Closed-form bounds for a C₁₄H₁₄ hydrocarbon with one hexagon in the Hubbard model

The molecule is C₁₄H₁₄, with the SMILES C=CC(C=C)=CC=C1C=CC(=C)C=C1. Its 14 carbons, numbered in that order, have one π orbital each, and the 14 bonds are 1–2–3–4–5, 6–7–…–12, 13–14, 3–6, 8–14 and 11–13. The Hamiltonian is H = −t Σ hᵢⱼ + U Σ nᵢ↑nᵢ↓, where hᵢⱼ = Σσ (c†ᵢσ cⱼσ + h.c.) hops along a bond. Here t = 1 and U = 1, so energies are in units of t.

We bracket E₀, the lowest energy of this finite lattice model with 14 π electrons, from the bond graph and its spectrum. Working figures are rounded, while bounds come from interval arithmetic.

Bounds are rounded outwards (lower ones down, upper ones up), and working figures to the nearest. Gaps and percentages come from the printed bounds, and a percentage after “at least” is rounded down.

The graph is bipartite, with the seven atoms 1, 3, 5, 7, 9, 11 and 14 on one sublattice and seven on the other, so by Lieb's theorem the ground state has spin 0. Its adjacency matrix A has no zero eigenvalues, and the eigenvalues are ±x, where y = x² solves y⁷ − 14y⁶ + 74y⁵ − 187y⁴ + 239y³ − 150y² + 38y − 1 = 0. So x = 2.221, 1.987, 1.533, 1 (twice), 0.859 and 0.172. Dropping the repulsion gives E₀ ≥ −2Σx ≥ −17.545.

At half filling the repulsion equals 0.5Σ(nᵢ − 1)². Give each atom all of its repulsion and half of each hop. Its d neighbours act as one orbital with hopping √d/2, so that star's lowest energy is 0.25 − √(0.0625 + d). With three of degree 1, eight of degree 2 and three of degree 3, E₀ ≥ −3×0.7808 − 8×1.1862 − 3×1.5000 = −16.3320.

Langer and Mattis's bound splits H − 3.5 by spin, into two copies of Tσ + 0.25Σsᵢ(nᵢσ − ½), where Tσ is one spin's hopping and sᵢ = 2nᵢ,−σ − 1 = ±1 is conserved. With s the diagonal matrix of those signs, each is at least −½tr√(A² + 0.0625 − 0.25(As + sA)). Changing sign on one sublattice reverses only the last term, so by concavity it can be dropped:
E₀ ≥ 3.5 − tr√(A² + 0.0625) ≈ 3.5 − 2(2.235 + 2.003 + 1.553 + 2×1.031 + 0.895 + 0.303) = −14.602, and the certified bound is E₀ ≥ −14.602.

From above, the free determinant has double occupancy 1/4 on each atom, so E₀ ≤ 3.5 − 2Σx ≤ −14.044.

The free determinant Φ can also be mixed with Σ(nᵢ↑ − ½)(nᵢ↓ − ½)Φ. Φ's bond orders pᵢⱼ = (sign A)ᵢⱼ are 0.871 (1–2), 0.458 (2–3), 0.633 (3–6), 0.632 (6–7), 0.597 (7–8), 0.505 (8–9), 0.785 (9–10), 0.472 (10–11) and 0.725 (11–12) up to symmetry. Before rounding, they have Σp⁴ = 3.027 over all pairs and Σp³ = 4.054 over bonds. By Wick's theorem the new state has norm² v = (14 + 2×3.027)/16 = 1.253, and lies (17.544 + 2×4.054)/(4v) = 5.118 above Φ. This two-state mixture has about −14.044 + 2.559 − √(2.559² + v), and gives E₀ ≤ −14.278.

With the two-state mixture, −14.602 ≤ E₀ ≤ −14.278, a gap of 2.3% of that state's binding energy from separate atoms. A matrix-product state of bond dimension 200 reaches −14.337, so at least 18% of that gap is on the upper side. Redoing the closed-form constructions at other U gives:

U | E₀ ≥ | ≤ free determinant | ≤ two-state mixture | gap to the best of these
0.25 | −16.711 | −16.669 | −16.684 | 0.16%
0.5 | −15.951 | −15.794 | −15.855 | 0.61%
2 | −12.395 | −10.544 | −11.386 | 8.9%
3 | −10.670 | −7.044 | −8.708 | 23%
4 | −9.305 | −3.544 | −6.143 | 51%